7 repelling beads joined by 10 springs

Classical beads a to g move in a plane. Each of the springs ab, af, bc, bf, cd, ce, cg, de, ef, eg has the energy r²/2, and each of the 21 pairs of beads adds 1/r, r being their distance. Springs can cross. Enclose the lowest energy E₀.

Bounds are rounded outwards (lower ones down, upper ones up), the best c down, and energies in other dimensions up. Unless stated otherwise, gaps come from the printed bounds.

For any w > 0, 1/r ≥ m(w) − wr²/2 with m = (3/2)w^(1/3), and equality at w = 1/r³. Giving each pair a weight w leaves Σ m(w) plus a quadratic form in the positions, with the matrix Ω = L − L(w), where L is the springs' graph Laplacian and L(w) that of the weights. So Ω ⪰ 0 proves E₀ ≥ Σ m(w).

Equal weights. The degrees are 2, 3, 4, 2, 4, 3, 2, and det(λ − L) = λ(λ − 2)(λ² − 9λ + 19)(λ³ − 9λ² + 23λ − 14). Its lowest nonzero root, 0.8851, must cover the eigenvalue 7w of L(w), so w = 0.1264 (rounded down) and E₀ ≥ 15.80.

Paths. There are 10, 9, 2 pairs at graph distances D = 1, 2, 3. Try w = c/D³. By Cauchy–Schwarz a pair's r² is at most D times the sum of r² along a shortest path, so it loads each spring there by c/D², shared equally among such paths. The loads, divided by c, are
bc ef: 1 + 4/4 + 1/9 = 2.1111
cd cg de eg: 1 + (3/2)/4 + (1/2)/9 = 1.4306
ab af: 1 + 1/4 + 1/9 = 1.3611
bf ce: 1 + 1/4 = 1.25
Loads up to 1 keep Ω ⪰ 0, so c ≈ 0.4737. The unrounded c gives m ≈ 1.1693, 0.5846, 0.3898 and E₀ ≥ 17.73. Testing Ω directly allows c = 0.5977, for 19.16.

Free weights. E is convex in the Gram matrix of the beads, so its minimum in 6 dimensions is easy to find, and its unrounded distances give the best w, here rounded down.
pairs | D | r | w | m | r in 2D
ab af | 1 | 1.110 | 0.73 | 1.3506 | 1.11
bc ef | 1 | 1.399 | 0.364 | 1.0710 | 1.39
bf | 1 | 1.043 | 0.881 | 1.4380 | 1.02
cd cg de eg | 1 | 1.149 | 0.659 | 1.3053 | 0.94–1.42
ce | 1 | 0.974 | 1.08 | 1.5390 | 0.86
ac ae | 2 | 2.428 | 0.0698 | 0.6176 | 2.41
bd bg df fg | 2 | 2.271 | 0.0854 | 0.6606 | 2.30–2.58
be cf | 2 | 1.725 | 0.194 | 0.8683 | 1.68
dg | 2 | 1.611 | 0.239 | 0.9309 | 1.33
ad ag | 3 | 3.143 | 0.0322 | 0.4772 | 3.35
Ω has the diagonal 0.336, 0.66, 0.974, 0.24, 0.974, 0.66, 0.24, and exact elimination finds only the positive pivots 0.336, 0.443, 0.201, 0.006, 0.009, 0.001. So E₀ ≥ 20.54. Weights of 14 digits (<0.01 s) give 20.54, and with the best of 150 descents in 2D,
20.54 ≤ E₀ ≤ 20.90.

Relative to the upper bound, the gap is 24% with equal weights, 15% with paths, 8.3% with the best c and 1.7% with free weights. The relaxed optimum spans 3 dimensions (numerically), with Σx² = 8.32, 1.30, 1.02 along its principal axes. The trial has Σx² = 9.55, 1.77. Of the gap, from unrounded values, 9.6% is the quadratic form Ω, and the tangents lose 90.4%, led by the rows of cd (66.1%), dg (9.6%) and bd (6.7%). The best energies found in 1D (23.66) and in 3D (20.55) obey the same bound.